A moment bootstrap for the ionic t–V model on the rectangular lattice at n = 1/2

Spinless fermions move on an infinite two-dimensional lattice with sites A and B in each cell. Each cell's bonds, with the far end's cell offset in brackets, are of two types:
  α (chains): A–B, B–A(1,1), with t = 1, V = 0.5
  β (between chains): B–A(1,0), B–A(0,1), with t = 0.3, V = 0.15
Each site has four bonds.

  H = Σ_bonds [−t T_ij + V q_i q_j] + Σ_sites ε q_i,

with T_ij = c†_i c_j + h.c. and q_i = n_i − ½. Here ε = 0.5 on A; ε = −0.5 on B. There are n = 1/2 fermions per site, or 1 per cell, and e is the ground-state energy per site. Which families of operators raise the lower bound on e most?

Bounds on e are rounded outwards (lower ones down, upper ones up). Gaps and percentages come from the rounded bounds.

For any operators O_a, the matrix ⟨O_a† O_b⟩ is positive semidefinite. The expectation values (moments) of a ground state averaged over the symmetries of H, particle–hole included, obey this. So the least energy of all symmetric moments that do, and that have the given density, is a lower bound, which a sum of squares certifies. Sites are named by position, so B10 is site B of cell (1,0). The equations of motion
  [c(A11), H] = −[c(B00) + c(B11)] − 0.3 [c(B01) + c(B10)] + 0.5 c(A11) + 0.5 [q(B00) + q(B11)] c(A11) + 0.15 [q(B01) + q(B10)] c(A11),
  [c(B00), H] = −[c(A00) + c(A11)] − 0.5 c(B00) − 0.3 [c(A01) + c(A10)] + 0.5 [q(A00) + q(A11)] c(B00) + 0.15 [q(A01) + q(A10)] c(B00)
suggest which O to try.

Positive density matrices on single bonds, kept throughout, give e ≥ −1.48633. At that optimum the amplitudes g = ⟨c†_i c_j⟩ around site A have Σg² = 4 × 0.491² ≈ 0.964, above Pauli's limit ⟨n⟩(1 − ⟨n⟩) = 0.406 × 0.594 ≈ 0.241. Operators are taken from windows: those of radius 0 to 3, counted in bonds, around the sites A00 B00 A11 hold 3, 11, 23 and 39 sites. Taking as O every c_i and c†_i in the largest window gives −0.88316. With windows of radius 0, 1, 2 and 3 this bound is −1.20018, −0.90139, −0.88803 and −0.88316.

Upper bounds come from trial states. Uncorrelated sites, filled at random so as to minimize just the on-site terms, have energy −0.4125. A Hartree–Fock state with about equal densities on equivalent sites gives e ≤ −0.79657. Separate strips holding 3/4 of the bonds, in matrix-product states of bond dimension 50, give e ≤ −0.79029. A gap is the distance from a lower bound to −0.79657, relative to the energy −0.4125 + 0.79657 = 0.38407 gained over the uncorrelated sites.

Each round now tries every remaining family and keeps the best. One-site operators fill the window of radius 3, and the others that of radius 2, which has 34 bonds. Here a pair i, j is a bond; a triple i, j, k is any three connected sites; l is two bonds from i. Adjoints are included. The 6-site ρ is the density matrix of the sites B00 A01 B01 A11 B11 A12. A ground state also has ⟨[H, O]⟩ = 0, which is tried for number-conserving O of low degree whose equation needs no new moments. Each entry is the rise of the rounded lower bound, in percent of the distance 0.08659 from −0.88316 to the upper bound, and 0 stands for anything under 0.05.
family | new moments at first | round 1 | round 2
{n_i, c†_i c_j} | 183 | 79.2 | 0.4
c_i c_j | 49 | 11.1 | 0
q_i c_j | 247 | 94.5 | kept
c_i c_j c_k | 274 | 0 | 0
c†_i c_l | 233 | 0 | 0
q_i c_l | 566 | 0 | 1.4
6-site ρ | 139 | 74.9 | 0.7
⟨[H, O]⟩ = 0 | 0 | no equations | 0
Once q_i c_j is in, the gain from q_i c_l grows from 0% to 1.4%. Most of what {n_i, c†_i c_j} offered in round 1 is also supplied by q_i c_j. Most of what 6-site ρ offered in round 1 is also supplied by q_i c_j.

In the ladder each row adds to those above it. The last columns are some uncertified means at one optimum. Sums and limits use their unrounded values.
added | moments | largest matrix | seconds for this solve alone | lower bound | gap | q_i on A | q_i on B | T_ij on α | q_i q_j on α | T_ij on β | Σg² | Pauli's limit
bonds only | 5 | 2 | <0.1 | −1.48633 | 180% | −0.094 | 0.094 | 0.982 | −0.250 | 0.982 | 0.964 | 0.241
c_i | 44 | 39 | <0.1 | −0.88316 | 23% | −0.206 | 0.206 | 0.585 | −0.250 | 0.108 | 0.177 | 0.208
q_i c_j | 291 | 107 | 0.7 | −0.80134 | 1.2% | −0.264 | 0.264 | 0.551 | −0.155 | 0.096 | 0.156 | 0.180
q_i c_l | 1208 | 219 | 9 | −0.80011 | 0.92% | −0.267 | 0.267 | 0.549 | −0.153 | 0.097 | 0.156 | 0.179
all the others at once | 2160 | 220 | 25 | −0.80000 | 0.89% | −0.267 | 0.267 | 0.550 | −0.152 | 0.097 | 0.156 | 0.179

From the bound −0.80011 after round 2, leaving out q_i c_j costs 0.08305; c_i costs 0.05659; q_i c_l costs 0.00123.

The gap 0.00343 of the best bound splits among the terms of H by the difference of their uncertified means:
term | coefficient per site | mean in the bound | in the best trial state | part of the gap
q_i on A | 0.25 | −0.26715 | −0.27956 | −0.0031
q_i on B | −0.25 | 0.26715 | 0.27956 | −0.0031
T_ij on α bonds | −1 | 0.54961 | 0.54162 | 0.0080
q_i q_j on α bonds | 0.5 | −0.15214 | −0.15149 | 0.0003
T_ij on β bonds | −0.3 | 0.09675 | 0.09130 | 0.0016
q_i q_j on β bonds | 0.15 | −0.07812 | −0.08024 | −0.0003

Result: −0.80000 ≤ e ≤ −0.79657, a gap of 0.89%.